Frustrating spins 1/2 on a polyhedron of 6 triangles and 3 quadrilaterals

All 8 sites have spin s = 1/2. H = Σ J Sᵢ·Sⱼ over 15 bonds:
J = 1 on 1–2, 1–4, 2–3, 2–6, 2–7, 3–4, 4–5, 4–8
J = x on 1–7, 3–5, 5–6, 5–8, 6–7, 6–8, 7–8
As x rises from 0, bound the first point x* at which the ground state's total spin changes.

Bounds are rounded outwards (lower ones down, upper ones up), and the intercepts and slopes of the states' lines are rounded up. Percentages come from the printed bounds.

Write H = A + xB. For x ≤ 0, Lieb–Mattis applies to the sublattices {1,3,5,6,7,8} and {2,4}, of spins 6×1/2 = 3 and 2×1/2 = 1, so S = 2. Let E be the lowest energy with S = 2, and F that of the other 4 sectors. Certified diagonalization (<0.1 s) gives, at x = 0:
S | multiplets | energy ≥ | slope ⟨B⟩ ≤
0 | 14 | −2.351 | −0.907
1 | 28 | −2.689 | −0.137
2 | 20 | −2.957 | 1.601
3 | 7 | −0.781 | 1.709
4 | 1 | 1.999 | 1.751

Split B into solvable pieces, with S(…) summing spins:
  0.5 S₅·S(3,6) ≥ −0.5×(1/2)×(1 + 1) = −0.5; likewise S₇·S(1,8)
  0.5 S₅·S(3,8) ≥ −0.5×(1/2)×(1 + 1) = −0.5; likewise S₇·S(1,6)
  0.25 S(5,6,8)² ≥ 0.25×(1/2)×(3/2) = 0.1875; likewise S(6,7,8)²
Pairs in several pieces get their full J: 2×0.5 = 1 on 1–7, 5–6, 5–8, 6–8 (and pairs equivalent by symmetry). Subtract the squares' s(s+1) terms, 1.5×0.75 = 1.125. So B ≥ −2×0.5 − 2×0.5 + 2×0.1875 − 1.125 = −2.75. By Weyl, F ≥ −2.689 − 2.75x while E's state at x = 0 gives E ≤ −2.956 + 1.601x, so x* ≥ 0.267/4.351 ≥ 0.0613.

E and F are concave, so they lie above their chords and below their states' lines ⟨A⟩ + x⟨B⟩. The spin holds while one of E's lines is under F's chords, and has changed once one of F's lines is under E's chords. A coarse scan first finds the spin changed at x = 0.5, so start there.
x = 0.5: E ≥ −2.192 with line −2.901 + 1.421x, and F ≥ −3.17 (S = 0) with line −2.144 − 2.051x.
  −2.956 + 1.601x minus F's chord is −0.267 at 0 and 1.0145 at 0.5, so x* ≥ 0.5×0.267/1.2815 ≥ 0.104.
  S = 1's line from x = 0, −2.688 − 0.137x, minus E's chord is 0.269 at 0 and −0.5645 at 0.5, so x* ≤ 0.5×0.269/0.8335 ≤ 0.162.
x = 0.13: E ≥ −2.751 with line −2.954 + 1.573x, and F ≥ −2.713 (S = 1) with line −2.683 − 0.225x.
  [0, 0.13] is safe: at worst, at 0.13, −2.749 < −2.713.
  −2.954 + 1.573x minus F's chord is −0.03651 at 0.13 and 1.0025 at 0.5, so x* ≥ 0.13 + 0.37×0.03651/1.03901 ≥ 0.1430.
  −2.683 − 0.225x minus E's chord is 0.03875 at 0.13 and −0.6035 at 0.5, so x* ≤ 0.13 + 0.37×0.03875/0.64225 ≤ 0.1524.
x = 0.155: E ≥ −2.7111 with line −2.9538 + 1.5665x, and F ≥ −2.7185 (S = 1) with line −2.6814 − 0.2386x.
  −2.9538 + 1.5665x minus F's chord is −0.037155 at 0.13 and 0.0075075 at 0.155, so x* ≥ 0.13 + 0.025×0.037155/0.0446625 ≥ 0.1507.
  −2.6814 − 0.2386x minus E's chord is 0.038582 at 0.13 and −0.007283 at 0.155, so x* ≤ 0.13 + 0.025×0.038582/0.045865 ≤ 0.1511.

So 0.1507 ≤ x* ≤ 0.1511. The width is 0.27% of the lower end, and Weyl's bound reached 41% of that end. To first order in x, S = 1 would cross at (−2.689 + 2.957)/(1.601 + 0.137) ≈ 0.154. Classical spins start to cant near 0.139. Further diagonalization finds a ground state with S = 1 at x = 0.152; S = 0 at x = 0.5, 1, 1.5, 2, 3, 5 and 10.